Choosing N-representability conditions beyond P, Q and G: 9 electrons in 8 orbitals of the radical C=CC(C)[NH] with its C4–H12 bond stretched to 1.75 Å

The radical C₄H₈N (SMILES C=CC(C)[NH], with its heavy atoms numbered from the left), with its C4–H12 bond stretched from 1.09 to 1.75 Å. Bond lengths in Å: C1–C2 1.32; C3–C4 1.53. We keep 9 electrons in 8 localized ROHF/6-31G orbitals of the doublet, and freeze the other 30. Filled in the mean field: 1 = σ(C3–C4), 2 = σ(C4–H12), 3 = sp(N), 4 = π(C1–C2). Half filled: 5 = p(N). Empty: 6 = π*(C1–C2), 7 = σ*(C4–H12), 8 = σ*(C3–C4).

H = Σ h_pq E_pq + ½ Σ (pq|rs)(E_pq E_rs − δ_qr E_ps), where E_pq = a_p†a_q + b_p†b_q, and a and b annihilate up and down electrons. Our bounds are for this finite model, defined by these rounded integrals, with h_pq = h_qp, (pq|rs) = (qp|rs) = (rs|pq) and all others zero. Repulsion integrals under 10 were replaced by their mean field. All energies are in millihartree.
h11 = −3291, h22 = −2429, h33 = −3098, h44 = −2190, h55 = −2917, h66 = −1905, h77 = −2207, h88 = −2373, h12 = −77, h13 = 49, h14 = 27, h15 = 16, h17 = −46, h18 = −54, h23 = 5, h24 = 1, h25 = 1, h27 = −263, h28 = 50, h34 = −17, h35 = −33, h38 = −11, h45 = −145, h46 = 213, h48 = 24, h56 = −78, h57 = −20, h58 = −1, h67 = −9, h68 = −26, h78 = 54
(11|11) = 688, (11|22) = 339, (11|33) = 243, (11|44) = 213, (11|55) = 271, (11|66) = 220, (11|77) = 387, (11|88) = 626, (22|22) = 495, (22|33) = 167, (22|44) = 155, (22|55) = 184, (22|66) = 159, (22|77) = 494, (22|88) = 333, (33|33) = 764, (33|44) = 201, (33|55) = 600, (33|66) = 203, (33|77) = 169, (33|88) = 255, (44|44) = 444, (44|55) = 224, (44|66) = 461, (44|77) = 157, (44|88) = 215, (55|55) = 634, (55|66) = 229, (55|77) = 187, (55|88) = 278, (66|66) = 502, (66|77) = 161, (66|88) = 222, (77|77) = 536, (77|88) = 385, (88|88) = 619
(12|12) = 15, (17|17) = 20, (18|18) = 152, (27|27) = 159, (28|28) = 13, (35|35) = 76, (45|45) = 12, (46|46) = 137, (56|56) = 12, (78|78) = 21
(11|15) = 28, (11|16) = −20, (11|27) = 113, (11|28) = −27, (11|38) = −25, (11|45) = 14, (11|46) = −44, (11|48) = −12, (11|58) = −14, (22|12) = 22, (22|15) = 12, (22|17) = 23, (22|18) = −63, (22|27) = −20, (22|38) = −12, (22|46) = −28, (22|58) = −11, (22|78) = −10, (33|15) = −22, (33|18) = 38, (33|27) = 15, (33|38) = 47, (33|45) = 48, (33|46) = −20, (33|56) = 50, (33|57) = 10, (33|58) = 26, (44|16) = 10, (44|18) = 26, (44|27) = 13, (44|35) = 16, (44|45) = −30, (44|56) = −18, (55|15) = −23, (55|18) = 40, (55|27) = 18, (55|28) = −10, (55|38) = 28, (55|45) = 50, (55|46) = −29, (55|56) = 51, (55|57) = 10, (55|58) = 26, (66|16) = 11, (66|18) = 29, (66|27) = 14, (66|35) = 15, (66|45) = −32, (66|46) = −12, (66|56) = −19, (77|12) = 18, (77|15) = 16, (77|17) = 18, (77|18) = −86, (77|27) = 10, (77|38) = −16, (77|46) = −28, (77|58) = −14, (88|15) = 23, (88|16) = −17, (88|18) = 14, (88|27) = 113, (88|28) = −22, (88|38) = −23, (88|45) = 14, (88|46) = −42, (88|48) = −12, (88|58) = −13
(12|17) = 16, (12|18) = −14, (12|28) = −10, (12|78) = −14, (13|18) = −11, (17|28) = −11, (17|78) = −18, (18|27) = −42, (18|58) = 12, (28|78) = 14, (45|46) = −15, (46|56) = −21

How cheaply can we bound the energy E of the lowest doublet to within 0.3? The variational 2-RDM (two-electron reduced density matrix) lower bound, or bootstrap, is a semidefinite program. Its unknowns are the one- and two-body moments (expectation values), and it minimizes ⟨H⟩ under conditions that the true state meets. The moments that it finds, the minimizer, need not be those of any state. They can be taken real, and averaged over spin rotations. For an open shell, averaging over rotations makes the program smaller but the bound weaker. We start with the sum rules ⟨N⟩ = 9, ⟨E_pq N⟩ = 9⟨E_pq⟩ and ⟨S²⟩ = ¾, and with ⟨O†O⟩ ≥ 0 for every O that removes two electrons (the P condition), adds two (Q) or moves one (G). At each step we try further conditions, going on to larger ones, up to a limit, if none gains much. We shortlist them by their results, and from that list keep the cheapest that meets the target, or else the cheapest that gains at least two thirds as much as the best.

For orbital 1, say, α1 = a1†a1, β1 = b1†b1, α1′ = 1 − α1, n1 = E11, m1 = 2 − n1, S1 is its spin, and z1, s1 and d1 project on zero, single and double occupation. A configuration lists the number of electrons in each orbital. The upper bound comes from a trial state, here the lowest doublet eigenvector, at −14909.386. Its main configurations, with their weights rounded down, are 22221000 90.6%, 20221020 4.3%, 22201200 3.5%, 02221002 0.61%, 20201220 0.17%, 11221011 0.16%. Numbers are computed in floating point unless they are called proved. Proved bounds are rounded outwards. Unproved energies and gains can be off by 1 in their last digit, as we round them so that they add up. Working uses the printed numbers, an expectation value given without working uses the unrounded moments, and a 0 may be a small number rounded.

Step 1. P, Q and G give −14912.434, which leaves a gap of 3.048. We show a few of the moments, rounded, in units of 10⁻⁴. We mostly pick ones that differ a lot from the trial state's, or that a test below depends on.
moment | meaning | trial state | minimizer
z1 | σ(C3–C4) empty | 69 | 85
z2 | σ(C4–H12) empty | 464 | 479
S1·S5 | spin correlation of σ(C3–C4) and p(N) | 0 | −58
S2·S5 | spin correlation of σ(C4–H12) and p(N) | 0 | 221
S4·S5 | spin correlation of π(C1–C2) and p(N) | −1 | −106
S5·S8 | spin correlation of p(N) and σ*(C3–C4) | 0 | −61
E81² | a pair from σ(C3–C4) to σ*(C3–C4) | −1640 | −1761
Against the trial state, the minimizer changes the terms of H that move no electrons by +6.85. Among the others, it saves most on moving a pair from σ(C3–C4) to σ*(C3–C4) (−1.83), then an electron from π(C1–C2) to p(N) (−1.31), then an electron from p(N) to π*(C1–C2) (−1.20).

To find the numbered tests, we scan thousands of simple inequalities at the minimizer, and pick a few that it breaks, favouring short ones with a large estimated gain. For contrast, we sometimes add one that it meets.

(1) Let T = S1 + S5 + S8, the spin of σ(C3–C4), p(N) and σ*(C3–C4), and X = s5 − s1 − s8. If just 5 is singly occupied, X = 1 and a spin is left over, so T² ≥ ¾. Otherwise X ≤ 0. So T² ≥ ¾X.
⟨T² − ¾X⟩ = ⟨(3/2) s1 + (3/2) s8 + 2 S1·S5 + 2 S1·S8 + 2 S5·S8⟩ = (3/2)(13) + (3/2)(16) + 2(−58) + 2(−8) + 2(−61) = −210.5, which is impossible. The trial state gives 46.

(2) The spin of p(N) can couple to σ(C4–H12) only while that holds one electron, and S2·S5 is −¾ in a singlet and ¼ in a triplet. So S2·S5 ≤ ¼ s2.
⟨¼ s2 − S2·S5⟩ = ¼(23) − 221 ≈ −215, which is impossible. The trial state gives 5.3.

(3) The spin of σ(C3–C4) can't pair fully with p(N) and σ*(C3–C4) at once. They have spin j ≤ 1, and its product with a spin ½ is at least −(j + 1)/2. So S1·(S5 + S8) ≥ −s1.
⟨s1 + S1·S5 + S1·S8⟩ = 13 + (−58) + (−8) = −53, which is impossible. The trial state gives 13.

Erdahl's T1 condition is ⟨O†O + OO†⟩ ≥ 0 for any sum O of products of three annihilators. The three-body terms cancel. T2 is like T1, but for products of a creator followed by two annihilators. Braces limit O to some orbitals. Three sets in braces give the orbitals for each of O's three factors. Doublet or quartet limits O to that spin. We can ask that a few orbitals have a positive reduced density matrix, with only the electron numbers and spins that the other orbitals can complete. Its higher moments are new unknowns, shared with any other condition on those orbitals. The stability condition is ⟨[O†, [H, O]]⟩ ≥ 0 for every combination O of the E_pq, which keeps N and S and so can't lower the energy.
A condition's cost is its number of Lagrange multipliers: one for an equation or inequality, and r(r + 1)/2 for each spin block with r rows, which makes 6304 for P, Q and G. Its least eigenvalue is that of its matrix at the current minimizer, in the moments' units, with a row for each distinct product of operators. Its gain is the rise in the bound when we add it and solve again. A density matrix has a row for each allowed state. Higher moments are chosen to make the least eigenvalue as large as possible, even where kept conditions share them.
To search for good orbitals for a type of condition, we estimate the gains of many choices, solve with up to three of the most promising, and list the best. Other candidates may just take the orbitals of a numbered test. In all we solve with 14 conditions, and list 10.
condition | cost | least eigenvalue | gain
(2) alone | 1 | – | 0.202
(2) for every choice of orbitals | 56 | – | 0.447
density matrix of {1,5,8} | 105 | −2.5 | 0.516
(1) for every choice of orbitals | 168 | – | 0.331
T1 on {1,2,5,7} | 220 | −246 | 0.686
density matrices of {1,5,8}, {2,5,6}, {2,5,7} and {2,5,8} | 420 | −27 | 1.007
T1 on {1,5}{1,4,7}{5,6,8} | 543 | −101 | 1.118
doublet T2 on {2,7,8}†{2,5}{5,6,7} | 561 | −284 | 0.508
density matrix of {1,2,7,8} | 944 | −0.70 | 1.269
stability condition | 2080 | – | 0.000
Nothing comes from the stability condition, since P, Q and G are the same in any orbitals, so that no rotation of the minimizer can lower its energy. We keep the density matrices of {1,5,8}, {2,5,6}, {2,5,7} and {2,5,8}, and the gap falls to 2.041.

Step 2. The unit is now 10⁻⁵.
moment | meaning | trial state | minimizer
z1 | σ(C3–C4) empty | 689 | 811
m1m2 | holes in σ(C3–C4) times holes in σ(C4–H12) | 340 | 1028
m1m4 | holes in σ(C3–C4) times holes in π(C1–C2) | 129 | 1548
m1n6 | holes in σ(C3–C4) times electrons in π*(C1–C2) | 133 | 1555
E81² | a pair from σ(C3–C4) to σ*(C3–C4) | −16400 | −17225

(4) W = S1·S8 − 3 S1·S7 vanishes unless σ(C3–C4) has an unpaired electron. If only orbital 8 has one too, W ≥ −¾, and if only 7 has, W ≥ −¾. If both have, W is −½ in the quartet and ½ ± ½√13 in the doublets. So, rounding down, W ≥ −(11/8) s1.
⟨(11/8) s1 + S1·S8 − 3 S1·S7⟩ = (11/8)(145) + (−75) − 3(87) ≈ −137, which is impossible. The trial state gives 85. Mixing in 137/222 ≈ 62% of the trial state would repair it, so alone it can close at most that much of the gap.

(5) This tests the amplitude for moving a pair from σ(C3–C4) to σ(C4–H12) with the T2 operators u = b2†a1a8, v = b2†a2a7 and w = b1†a2a8, writing (u,v) for ⟨u†v + vu†⟩.
(u,u) = ⟨α1β2′α8 + α1′β2α8′⟩ = ⟨α1′ − α1′β2′ − α1′α8 + β2′α8⟩ = 884 − 280 − 850 + 155 = −91, which is already impossible
(v,v) = ⟨α2β2′α7 + α2′β2α7′⟩ = ⟨α2′ − α2′β2′ − α2′α7 + β2′α7⟩ = 4861 − 4769 − 4842 + 4792 = 42
(w,w) = ⟨β1′α2α8 + β1α2′α8′⟩ = ⟨α2′ − β1′α2′ + β1′α8 − α2′α8⟩ = 4861 − 280 + 800 − 141 = 5240
(u,v) = ⟨a1†a8†a7a2⟩ = 8
(u,w) = ⟨−a2†b2†b1a1⟩ = −564
(v,w) = ⟨−a8†b2†b1a7⟩ = −598
For O = 6u + 3v + w, (O,O) = 36(−91) + 9(42) + 5240 + 36(8) + 12(−564) + 6(−598) = −7726, which is impossible. The trial state gives 1594.

(6) X = n7 − m2, the electrons in σ(C4–H12) and σ*(C4–H12) less 2, takes integer values, so X² ≥ X.
⟨X⟩ = ⟨n7 − m2⟩ = 9772 − 9723 = 49
⟨X²⟩ = ⟨m2 + n7 + 2 z2 + 2 d7 − 2 m2n7⟩ = 9723 + 9772 + 2(4769) + 2(4794) − 2(19267) = 87
⟨½X(X − 1)⟩ = ½(87) − ½(49) = 19, so it holds. The trial state gives 33.

We solve with 11 conditions, and list 7.
condition | cost | least eigenvalue | gain
(4) alone | 1 | – | 0.030
T1 on {1,2,7,8} | 220 | −247 | 0.916
density matrices of {1,2,7}, {1,2,8} and {1,7,8} | 315 | −14 | 0.627
T1 on {1,2,5,7,8} | 875 | −264 | 1.106
density matrix of {1,2,7,8} | 944 | −6.5 | 1.206
doublet T2 on {1,2,6,7,8}†{1,2,8}{1,2,8} | 1035 | −290 | 0.736
stability condition | 2080 | – | 0.000
We keep T1 on {1,2,7,8}, and the gap falls to 1.125.

Step 3.
moment | meaning | trial state | minimizer
m1m4 | holes in σ(C3–C4) times holes in π(C1–C2) | 129 | 1235
m1n6 | holes in σ(C3–C4) times electrons in π*(C1–C2) | 133 | 1403
m1n7 | holes in σ(C3–C4) times electrons in σ*(C4–H12) | 385 | 571
m2n7 | holes in σ(C4–H12) times electrons in σ*(C4–H12) | 18739 | 19012
E71E82 | electrons from σ(C3–C4) to σ*(C4–H12) and from σ(C4–H12) to σ*(C3–C4) | 901 | 1452

(7) X = α5 + α7 + α8 − α1′ − α2′ takes integer values, so X(X − 1) ≥ 0.
⟨½X(X − 1)⟩ = ⟨α1′ + α2′ + α1′α2′ − α1′α5 − α1′α7 − α1′α8 − α2′α5 − α2′α7 − α2′α8 + α5α7 + α5α8 + α7α8⟩ = 842 + 4832 + 81 − 443 − 126 − 793 − 2429 − 4780 − 115 + 2384 + 393 + 87 = −67, which is impossible. The trial state gives 3.2.

We solve with 11 conditions, and list 7.
condition | cost | least eigenvalue | gain
(7) alone | 1 | – | 0.033
doublet T2 on {1,4,6}†{5,6}{4,5,6} | 300 | −509 | 0.088
density matrices of {1,4,5}, {3,4,5}, {4,5,6} and {4,5,8} | 420 | −46 | 0.234
T1 on {6,8}{1,5,6}{1,2,4,5,6} | 808 | −503 | 0.276
T1 on {1,4,5,6,8} | 875 | −531 | 0.342
density matrix of {1,2,7,8} | 944 | −0.78 | 0.290
stability condition | 2080 | – | 0.000
We keep the density matrices of {1,4,5}, {3,4,5}, {4,5,6} and {4,5,8}, and the gap falls to 0.891.

Step 4. The unit is now 10⁻⁴.
moment | meaning | trial state | minimizer
m1m4 | holes in σ(C3–C4) times holes in π(C1–C2) | 13 | 124
m1n6 | holes in σ(C3–C4) times electrons in π*(C1–C2) | 13 | 139
E81² | a pair from σ(C3–C4) to σ*(C3–C4) | −1640 | −1663
E54m1 | an electron from π(C1–C2) to p(N), times holes in σ(C3–C4) | 0 | 26
E71E82 | electrons from σ(C3–C4) to σ*(C4–H12) and from σ(C4–H12) to σ*(C3–C4) | 90 | 138
Against the trial state, the minimizer changes the terms of H that move no electrons by +2.51. Among the others, it saves most on moving two electrons from σ(C3–C4) and σ(C4–H12) to σ*(C4–H12) and σ*(C3–C4) (−0.36), then a pair from σ(C3–C4) to σ*(C3–C4) (−0.35), then a pair from σ(C4–H12) to σ*(C4–H12) (−0.32).

(8) This tests the amplitude for moving an electron from π(C1–C2) to p(N) with the T2 operators u = a4†a1a8, v = a5†a1a8 and w = a6†a1a8.
(u,u) = ⟨α1α4′α8 + α1′α4α8′⟩ = ⟨α1′ − α1′α4′ − α1′α8 + α4′α8⟩ = 83 − 31 − 79 + 26 = −1, which is already impossible
(v,v) = ⟨α1α5′α8 + α1′α5α8′⟩ = ⟨α8 + α1′α5 − α1′α8 − α5α8⟩ = 83 + 42 − 79 − 40 = 6
(w,w) = ⟨α1α6′α8 + α1′α6α8′⟩ = ⟨α8 + α1′α6 − α1′α8 − α6α8⟩ = 83 + 34 − 79 − 27 = 11
(u,v) = ⟨a5†a4α1′ − a5†a4α8⟩ = 7 − (−2) = 9
(u,w) = ⟨a6†a4α1′ − a6†a4α8⟩ = −1 − (−1) = 0
(v,w) = ⟨a6†a5α1′ − a6†a5α8⟩ = −3 − 10 = −13
For O = 2u − 2v − w, (O,O) = 4(−1) + 4(6) + 11 − 8(9) − 4(0) + 4(−13) = −93, which is impossible. The trial state gives 35. So alone it can close at most 93/128 ≈ 73% of the gap.

We solve with 17 conditions, and list 12.
condition | cost | least eigenvalue | gain
(8) alone | 1 | – | 0.018
T2 on {4,5,6}†{1}{8} | 27 | −19 | 0.036
T1 on {6,8}{1,4,5}{4,5,8} | 370 | −17 | 0.092
density matrices of {1,2,7}, {1,2,8}, {1,5,6} and {1,7,8} | 420 | −2.3 | 0.094
T1 on {1,4,5,6,8} | 875 | −23 | 0.130
T1 on {1,2,5,7,8} | 875 | −18 | 0.131
density matrix of {1,2,7,8} | 944 | −0.06 | 0.207
doublet T2 on {1,4,5,6}†{1,4}{4,5,6} | 990 | −21 | 0.026
density matrices of {1,2,7,8} and {1,4,5,8} | 1888 | −0.26 | 0.319
stability condition | 2080 | – | 0.000
T2 on {1,4,5,6,8}†{1,4}{2,6,8} | 2295 | −27 | 0.075
T1 on {1,2,4,5,6,8} | 2695 | −27 | 0.178
We keep the density matrices of {1,2,7,8} and {1,4,5,8}, and the gap falls to 0.572.

Step 5.
moment | meaning | trial state | minimizer
m2n6 | holes in σ(C4–H12) times electrons in π*(C1–C2) | 76 | 164
m4n7 | holes in π(C1–C2) times electrons in σ*(C4–H12) | 76 | 165
n6n7 | electrons in π*(C1–C2) times electrons in σ*(C4–H12) | 76 | 172
E72² | a pair from σ(C4–H12) to σ*(C4–H12) | −4191 | −4209
E81² | a pair from σ(C3–C4) to σ*(C3–C4) | −1640 | −1655

T2′ extends T2 by letting each of its two squares add its own single annihilators, on any of the same orbitals, to O.
We solve with 16 conditions, and list 11.
condition | cost | least eigenvalue | gain
density matrices of {1,5,6}, {1,6,8} and {2,6,7} | 315 | −1.9 | 0.039
density matrices of {1,5,6}, {1,6,8}, {2,6,7} and {5,7,8} | 420 | −1.9 | 0.055
doublet T2 on {1,5,6}†{6,8}{1,4,5} | 666 | −22 | 0.016
density matrix of {1,5,6,8} | 944 | −0.60 | 0.061
density matrix of {1,2,7,8} | 944 | 0 | 0.000
T1 on {1,2,3,5,7,8} | 2695 | −13 | 0.113
T2′ on {1,5,6,8} | 2928 | −29 | 0.030
quartet T2 on {1,5,6,8}†{1,2,4,7,8}{2,3,4,5,6,7,8} | 5050 | −16 | 0.150
T2′ on {1,4,5,6,8} | 10455 | −36 | 0.085
all of T1 | 15792 | −34 | 0.318
T2 on {1,2,5,6,7,8}†{6,7,8}{1,2,5,6,7,8} | 15831 | −37 | 0.171
The last addition has cut the gain of the density matrix of {1,2,7,8} from 0.207 to 0.000. We keep all of T1, and the gap falls to 0.254.

These five additions cost 18740, and meet the target. Leaving out each addition in turn would lose 0.004, 0.000, 0.004, 0.083 and 0.318. So the density matrices of {1,5,8}, {2,5,6}, {2,5,7} and {2,5,8}, the costliest that the target can spare, could now be dropped, which would save 420 and leave a gap of 0.258. For comparison, P, Q and G would leave 0.342 with all of T1 at a cost of 15792, or 0.034 with all of T2′ at a cost of 164856.

For the member of the multiplet with Sz = S, which S₊ annihilates, instead of the average over rotations, P, Q and G alone would cost 18200 and leave an energy gap of 1.649.

For the conditions that we kept, the Lagrange multipliers write H as a constant plus terms with nonnegative expectation values (a sum-of-squares certificate, too long to print). Rounding them and the trial state, checking in exact arithmetic and rounding the result outwards proves −14909.641 ≤ E ≤ −14909.386.
Evaluating the certificate in the trial state shows where the remaining gap is, rounded so as to add up: 0.002 in P, 0.016 in Q, 0.081 in G, 0.009 in the density matrices of {1,5,8}, {2,5,6}, {2,5,7} and {2,5,8}, 0.003 in the density matrices of {1,4,5}, {3,4,5}, {4,5,6} and {4,5,8}, 0.035 in the density matrices of {1,2,7,8} and {1,4,5,8} and 0.108 in all of T1. The other condition has under 0.001.